A waveguide of width 4 with one bulge

x | 0 | 6 | 8 | 10 | 16 | 18
ceiling | 4 | 2 | 5 | 6 | 5 | 4
floor | 0 | 0 | 0 | −1 | 0 | 0

Two hard walls run straight between these heights, and level beyond them. Bound the eigenvalues λₙ of −∇² below the continuum.

Bounds are rounded outwards (lower ones down, upper ones up), and all levels with the potential V are rounded down. Gaps and percentages come from the printed numbers.

The continuum's edge is π²/16 = 0.6168503. A cross-section of width w costs at least V = π²/w², so the lowest level of −f″ + Vf is a lower bound. Trial states f(x) times the local transverse ground state instead see W = V + (π²(a² + ab + b²)/3 + (a − b)²/4)/w², where a and b are the floor's and ceiling's slopes. So every level of −f″ + Wf is an upper bound (Born–Huang).

x | w | a, b | Ww²
0 to 6 | 4 to 2 | 0, −1/3 | 28π²/27 + 1/36 = 10.26
6 to 8 | 2 to 5 | 0, 3/2 | 7π²/4 + 9/16 = 17.83
8 to 10 | 5 to 7 | −1/2, 1/2 | 13π²/12 + 1/4 = 10.94
10 to 16 | 7 to 5 | 1/6, −1/6 | 109π²/108 + 1/36 = 9.989
16 to 18 | 5 to 4 | 0, −1/2 | 13π²/12 + 1/16 = 10.75

At the energy edge − κ², the solution that decays on the left starts with f′/f = κ. By Sturm, a level lies lower exactly if f has a node or ends with f′/f < −κ. In unit steps, integrate with each step's least V at κ = 0.56, and with its largest W at κ = 0.48. The integration carries unrounded values.

to x | w there | least V | f′/f | largest W | f′/f
1 | 11/3 | 0.617 | 0.560 | 0.763 | 0.571
2 | 10/3 | 0.734 | 0.629 | 0.924 | 0.692
3 | 3 | 0.888 | 0.733 | 1.140 | 0.834
4 | 8/3 | 1.097 | 0.862 | 1.443 | 1.001
5 | 7/3 | 1.388 | 1.017 | 1.885 | 1.203
6 | 2 | 1.813 | 1.209 | 2.566 | 1.461
7 | 7/2 | 0.806 | 0.804 | 4.459 | 2.007
8 | 5 | 0.395 | 0.502 | 1.456 | 1.121
9 | 6 | 0.274 | 0.313 | 0.438 | 0.557
10 | 7 | 0.201 | 0.157 | 0.304 | 0.300
11 | 20/3 | 0.201 | 0.044 | 0.225 | 0.098
12 | 19/3 | 0.222 | −0.037 | 0.249 | −0.042
13 | 6 | 0.246 | −0.099 | 0.277 | −0.162
14 | 17/3 | 0.274 | −0.143 | 0.311 | −0.287
15 | 16/3 | 0.307 | −0.162 | 0.351 | −0.454
16 | 5 | 0.347 | −0.142 | 0.400 | −0.805
17 | 9/2 | 0.395 | −0.062 | 0.531 | −2.887
18 | 4 | 0.487 | 0.119 | 0.672 | node

The first ends above −0.56 with no node, so no level is below 0.3032. The second has a node, so λ₁ ≤ 0.3865. These and finer steps give these levels, where with V only the first is a bound:

step | levels with V | with W
1 | 0.3135, 0.5110 | 0.3777, 0.61231
1/4 | 0.3299, 0.5380 | 0.3569, 0.5863
1/32 | 0.3352, 0.5464 | 0.3515, 0.5785

Cutting off a lead 1.5 widths down with a Robin wall of coefficient κ leaves a tail that costs at least its threshold minus κ². So λₙ is at least the smaller of that and the cut region's n-th level, which finite elements bound by Lehmann–Goerisch. The same functions, with tails that decay at the rate κ, give upper bounds. Binding is the edge minus the upper bound.

n | κ | lower | upper | binding/edge | gap/binding
1 | 0.5185 | 0.347901 | 0.347902 | 43.6% | 0.00037%
2 | 0.2144 | 0.570847 | 0.570849 | 7.46% | 0.0043%

Neumann cuts at x = 0 and 18 leave level 3 at or above 0.8355, so exactly two levels lie below the edge. Of the binding energies of the first two, in steps of 1/32, V gives 105% and 153%, and W gives 99% and 83%.